Rydberg blockade on a 48-site patch of the triangular lattice, at detuning Δ = 1

48 atoms sit on a triangular grid of spacing 1 (dots are empty):
 .   1   2   3   4   .
   5   6   7   8   9   .
10  11  12  13  14  15
  16  17  18  19  20  21
22  23  24  25  26  27
  28  29  30  31  32  33
34  35  36  37  38  39
  40  41  42  43  44   .
 .  45  46  47  48   .
A radius of 1.9 blockades 219 pairs. No such pair may be doubly excited. In units of half the Rabi frequency, H = −Σ σˣᵢ − Δk on the allowed configurations, where k counts excited atoms and Δ = 1. Bound the lowest energy E₀.

Bounds, including those on Hψ/ψ, ⟨k⟩ and the cliques' levels, are rounded outwards (lower ones down, upper ones up). Widths come from the printed bounds.

Keeping the blockade only inside the cliques {1,2,5,6}, {3,4,7,8}, {9,14,15,20}, {10,11,16,17}, {12,18,19,24}, {13,25}, {21,26,27,33}, {22,23,28,29}, {30,36,37,42}, {31,32,38,39}, {34,35,40,41}, {43,44,47,48}, {45,46} enlarges the space, which can only lower the energy. Each clique is then a superatom whose drive grows as √size, with lowest level −(1 + √(1 + 4×4))/2 > −2.562 and −(1 + √(1 + 4×2))/2 = −2, so E₀ ≥ −11×2.562 − 2×2 = −32.182. Keeping it inside the larger parts {1…24} and {25…48}, with 1835 and 1595 states, certified diagonalization gives E₀ ≥ −12.190 − 11.871 = −24.061.

Off-diagonal elements are ≤ 0, so E₀ ≥ min Hψ/ψ for any ψ > 0 (Barta). The N(k) configurations with k excitations leave at most F(k) atoms free to be excited. Take ψ = 0.67ᵏ. Then Hψ/ψ (last column) is lowest for an excited set that leaves the most free:
k | N | F | −k/0.67 − k − 0.67F ≥
0 | 1 | 48 | −32.16
1 | 48 | 42 | −30.64
2 | 909 | 38 | −30.45
3 | 8820 | 33 | −29.59
4 | 47,833 | 29 | −29.41
5 | 149,350 | 25 | −29.22
6 | 269,416 | 21 | −29.03
7 | 278,466 | 18 | −29.51
8 | 163,422 | 14 | −29.33
9 | 54,564 | 11 | −29.81
10 | 10,439 | 7 | −29.62
11 | 1180 | 4 | −30.1
12 | 86 | 1 | −30.59
13 | 2 | 0 | −32.41
So this ψ gives E₀ ≥ −32.41. From above, ψ = 0.6ᵏ weights the rows by N×0.36ᵏ, mostly k = 2 (3.8%), k = 3 (13.2%), k = 4 (25.8%), k = 5 (29.0%), k = 6 (18.9%), k = 7 (7.0%) and k = 8 (1.5%). The unrounded weights give ⟨k⟩ ≥ 4.720, so E₀ ≤ −(1 + 2/0.6)⟨k⟩ ≤ −20.45.

Now let ψ be any function of k. Barta gives E₀ ≥ −29.45 if every ratio r(k) = ψ(k+1)/ψ(k) has F(k)r(k) ≤ 29.45 − k − k/r(k−1). Rounding each down:
  r(0) = 29.45/48 → 0.613
  r(1) = (29.45 − 1 − 1/0.613)/42 → 0.638
  r(2) = (29.45 − 2 − 2/0.638)/38 → 0.639
  r(3) = (29.45 − 3 − 3/0.639)/33 → 0.659
  r(4) = (29.45 − 4 − 4/0.659)/29 → 0.668
  r(5) = (29.45 − 5 − 5/0.668)/25 → 0.678
  r(6) = (29.45 − 6 − 6/0.678)/21 → 0.695
  r(7) = (29.45 − 7 − 7/0.695)/18 → 0.687
  r(8) = (29.45 − 8 − 8/0.687)/14 → 0.7
  r(9) = (29.45 − 9 − 9/0.7)/11 → 0.69
  r(10) = (29.45 − 10 − 10/0.69)/7 → 0.708
  r(11) = (29.45 − 11 − 11/0.708)/4 → 0.728
  r(12) = (29.45 − 12 − 12/0.728)/1 → 0.966
and finally 29.45 − 13 − 13/0.966 ≈ 3.0 ≥ 0. This is a tridiagonal eigenproblem with squared off-diagonals (k+1)F(k) = 48, 84, 114, 132, 145, 150, 147, 144, 126, 110, 77, 48, 13. Rayleigh's upper bound replaces F(k) by its mean (k+1)N(k+1)/N(k), giving 48, 75.8, 87.3, 86.8, 78.1, 64.9, 50.6, 37.6, 27.0, 19.1, 13.7, 10.5, 3.93.

Barta's and Rayleigh's bounds, each optimized separately, with parameters counted after symmetry and widths relative to the 7.58 that driving provably gains below −13:
  ψ(k), from the two tridiagonal eigenvalues (13 parameters): [−29.45, −20.58], 117%
The larger parts do better from below, and narrow that to [−24.061, −20.58], 46%.

Elsewhere ψ(k) gives [−9.55, −8.46] at Δ = −4, [−22.72, −16.61] at Δ = 0, [−37.72, −28.34] at Δ = 2 and [−260.67, −260.19] at Δ = 20. For large Δ the ends approach −13Δ − 13/Δ and −13Δ − 3.93/Δ.